Model of an ion on a combination sideband and a blue sideband with a Kerr term: which of two sectors lies lower

A doublet (σz = ±1, σ₊ = σ₋† = |↑⟩⟨↓|) couples to untruncated oscillators a and b. In units of a's quantum,
H = a†a + b†b + 2.5σz + 0.5a†²a² + 0.3(abσ₊ + a†b†σ₋) + 0.4(a†σ₊ + aσ₋).
E₁ is the lowest energy among the states that H connects to |0,0,↑⟩ (no quanta in a, none in b), and E₂ the same for |1,0,↓⟩. Enclose E₂ − E₁.

Bounds are rounded outwards (lower ones down, upper ones up), and pivots are rounded down. Gaps come from the printed numbers.

First sector. aσ₋ annihilates |0,0,↑⟩, and a†b†σ₋ and a†σ₊ alternately generate |0,0,↑⟩, |1,1,↓⟩, |2,1,↑⟩, |3,2,↓⟩, |4,2,↑⟩, …. In this chain d(n) = ⟨n|H|n⟩ and β(n) = ⟨n−1|H|n⟩², counting sites from 0.
|2j,j,↑⟩: d(2j) = 2j + j + 2.5 + 0.5(2j)(2j−1) = 2j² + 2j + 2.5, β(2j) = 0.16(2j).
|2j+1,j+1,↓⟩: d(2j+1) = (2j+1) + (j+1) − 2.5 + 0.5(2j+1)(2j) = 2j² + 4j − 0.5, β(2j+1) = 0.09(2j+1)(j+1).
Thus d = 2.5, −0.5, 6.5, 5.5, 14.5, 15.5, 26.5, 29.5, … and β = 0, 0.09, 0.32, 0.54, 0.64, 1.35, 0.96, 2.52, ….

Second sector. abσ₊ annihilates |1,0,↓⟩, and a†σ₊ and a†b†σ₋ alternately generate |1,0,↓⟩, |2,0,↑⟩, |3,1,↓⟩, |4,1,↑⟩, |5,2,↓⟩, ….
|2j+1,j,↓⟩: d(2j) = (2j+1) + j − 2.5 + 0.5(2j+1)(2j) = 2j² + 4j − 1.5, β(2j) = 0.09j(2j+1).
|2j+2,j,↑⟩: d(2j+1) = (2j+2) + j + 2.5 + 0.5(2j+2)(2j+1) = 2j² + 6j + 5.5, β(2j+1) = 0.16(2j+2).
Thus d = −1.5, 5.5, 4.5, 13.5, 14.5, 25.5, 28.5, 41.5, … and β = 0, 0.32, 0.27, 0.64, 0.9, 0.96, 1.89, 1.28, ….

In the second sector, ψ = (50, −4) has Σψ² = 2516 and Σdψ² = −3750 + 88 = −3662, and the links subtract 2(200√0.32) ≥ 226.2, so ⟨H⟩ ≤ (−3662 − 226.2)/2516 ≤ −1.545. For any weight q > 0, a link can lower the energy by at most qψ(n)² + (β/q)ψ(n−1)², by a completed square. So H ≥ diag R, with R(n) = d(n) − q(n) − β(n+1)/q(n+1) and q(0) = 0. In the first sector, q(2j) = 3.2(2j) and q(2j+1) = 2(2j+1) give
R(2j) = 2j² + 2j + 2.5 − 3.2(2j) − 0.045(j+1) = 2j² − 4.445j + 2.455,
R(2j+1) = 2j² + 4j − 0.5 − 2(2j+1) − 0.05 = 2j² − 2.55.
Beyond site 3, R(n) ≥ R(4) = 1.565 ≥ x = −0.576, so there the pivots of H − x, eliminated inwards by p(n) = d(n) − x − β(n+1)/p(n+1), are at least q(n). From q(4) = 12.8, rounding down:
p(3): 6.076 − 0.64/12.8 → 6.026
p(2): 7.076 − 0.54/6.026 → 6.986
p(1): 0.076 − 0.32/6.986 → 0.03
p(0): 3.076 − 0.09/0.03 → 0.076
All are positive, so E₁ ≥ −0.576 > −1.545 ≥ E₂.

Conversely, for E₁, ψ = (5, −50, 4) has Σψ² = 2541 and Σdψ² = 62.5 − 1250 + 104 = −1083.5, and the links subtract 2(250√0.09 + 200√0.32) ≥ 376.2, so ⟨H⟩ ≤ (−1083.5 − 376.2)/2541 ≤ −0.574. For E₂, q(2j) = 1.6(2j+1) and q(2j+1) = 3.2(2j+2) give, for n ≥ 1,
R(2j) = 2j² + 4j − 1.5 − 1.6(2j+1) − 0.05 = 2j² + 0.8j − 3.15,
R(2j+1) = 2j² + 6j + 5.5 − 3.2(2j+2) − 0.05625(j+1) = 2j² − 0.45625j − 0.95625.
Beyond site 3, R(n) ≥ R(5) = 6.13125 ≥ x = −1.547, and from q(4) = 8:
p(3): 15.047 − 0.9/8 → 14.934
p(2): 6.047 − 0.64/14.934 → 6.004
p(1): 7.047 − 0.27/6.004 → 7.002
p(0): 0.047 − 0.32/7.002 → 0.001
Hence 0.969 ≤ E₁ − E₂ ≤ −0.574 + 1.547 = 0.973.

With more digits, and the two gaps' sum relative to the splitting of about 0.971:
last site kept | E₁ | E₂ | both gaps/splitting | decided | time
1 | [−0.580, −0.529] | [−1.54579, −1.54541] | 0.053 | yes | 20 ms
2 | [−0.57508, −0.57450] | [−1.5457099, −1.5457074] | 6.0e-4 | yes | 10 ms
3 | [−0.5750771, −0.5750722] | [−1.545709514, −1.545709497] | 5.1e-6 | yes | 10 ms
So −0.9706374 ≤ E₂ − E₁ ≤ −0.9706323 from the last row, against −1 without the coupling. The last row's upper states have ⟨a†a⟩ ≈ 0.997, ⟨b†b⟩ ≈ 0.991 and ⟨σz⟩ ≈ −0.968, against ⟨a†a⟩ ≈ 1.01, ⟨b†b⟩ ≈ 4.87e-5 and ⟨σz⟩ ≈ −0.987 (uncertified).

With the couplings scaled by λ:
λ | E₂ − E₁
0.25 | [−0.999, −0.998]
0.5 | [−0.993, −0.992]
0.75 | [−0.984, −0.983]
1 | [−0.971, −0.970]
1.25 | [−0.955, −0.954]
1.5 | [−0.936, −0.935]
2 | [−0.890, −0.889]